A sum of squares for two coupled anharmonic coordinates

(a) A particle in two dimensions has H = −∇² + V with V = x⁴/4 + 9y⁴ + xy/4 (ħ²/2m = 1). E₀ is its lowest energy. Enclose E₀ between a sum of squares and a Gaussian.
(b) As in (a), with V = 4x⁴ + 9y⁴ + xy/4.
(c) As in (a), with V = 9x⁴ + 9y⁴ + xy/4.

Bounds are rounded outwards (lower ones down, upper ones up). Gaps and percentages come from the rounded numbers as printed.

(a) For any real vector field W, H = ΣAᵢ†Aᵢ + U with Aᵢ = ∂ᵢ + Wᵢ and U = V + div W − |W|². So E₀ ≥ min U.

W = (2x/3, 2y/3) has div W = 4/3 and |W|² = 4x²/9 + 4y²/9, so
  U = x⁴/4 + 9y⁴ − 4x²/9 + xy/4 − 4y²/9 + 4/3
    = (1/4)(x² − 2y² − 8/9)² + 8(y² − 1/12)² + (xy + 1/8)² + 5519/5184
and E₀ ≥ 5519/5184 > 1.06.

W = (x/2, 2y) has div W = 5/2 and |W|² = x²/4 + 4y², so
  U = x⁴/4 + 9y⁴ − x²/4 + xy/4 − 4y² + 5/2
    = (1/4)(x² − 2y²/3 − 1/2)² + (80/9)(y² − 15/64)² + (1/3)(xy + 3/8)² + 487/256
and E₀ ≥ 487/256 > 1.90.

Upper bound. Let ψ² be Gaussian with covariance C = [[α, κ], [κ, β]] and mean 0, so that its kinetic energy is tr C⁻¹/4. Here ⟨V⟩ = 3α²/4 + 27β² + κ/4. With α = 1/2, β = 1/6 and κ = 0, E₀ ≤ (1/2 + 3/2) + (3/16 + 3/4) = 47/16 < 2.94.

So 1.90 ≤ E₀ ≤ 2.94, a gap of 36% of the zero-point energy (2.88). Numerically (uncertified) E₀ ≈ 2.873. On the same scale the lower bounds 1.06 and 1.90 miss it by 63% and 34%, and the upper by 2.3%.

(b) W = (3x/2, 3y/2) has div W = 3 and |W|² = 9x²/4 + 9y²/4, so
  U = 4x⁴ + 9y⁴ − 9x²/4 + xy/4 − 9y²/4 + 3
    = 4(x² − y²/16 − 9/32)² + (575/64)(y² − 37/230)² + (1/2)(xy + 1/4)² + y²/2 + 1781/736
and E₀ ≥ 1781/736 > 2.41.

W = (3x/2, 2y) has div W = 7/2 and |W|² = 9x²/4 + 4y², so
  U = 4x⁴ + 9y⁴ − 9x²/4 + xy/4 − 4y² + 7/2
    = 4(x² − y²/16 − 9/32)² + (575/64)(y² − 53/230)² + (1/2)(xy + 1/4)² + 1969/736
and E₀ ≥ 1969/736 > 2.67.

Upper bound. Here ⟨V⟩ = 12α² + 27β² + κ/4. With α = 1/4, β = 1/6 and κ = 0, E₀ ≤ (1 + 3/2) + (3/4 + 3/4) = 4.

So 2.67 ≤ E₀ ≤ 4.00, a gap of 34% of the zero-point energy (3.89). Numerically (uncertified) E₀ ≈ 3.889. On the same scale the lower bounds 2.41 and 2.67 miss it by 38% and 31%, and the upper by 2.9%.

(c) W = (2x, 2y) has div W = 4 and |W|² = 4x² + 4y², so
  U = 9x⁴ + 9y⁴ − 4x² + xy/4 − 4y² + 4
    = 9(x² − y²/18 − 2/9)² + (323/36)(y² − 4/17)² + (xy + 1/8)² + 3311/1088
and E₀ ≥ 3311/1088 > 3.04.

Upper bound. Here ⟨V⟩ = 27α² + 27β² + κ/4. With α = 1/6, β = 1/6 and κ = 0, E₀ ≤ (3/2 + 3/2) + (3/4 + 3/4) = 9/2 = 4.5.

So 3.04 ≤ E₀ ≤ 4.50, a gap of 33% of the zero-point energy (4.41). Numerically (uncertified) E₀ ≈ 4.411. On the same scale the lower bound misses it by 31%, and the upper by 2.0%.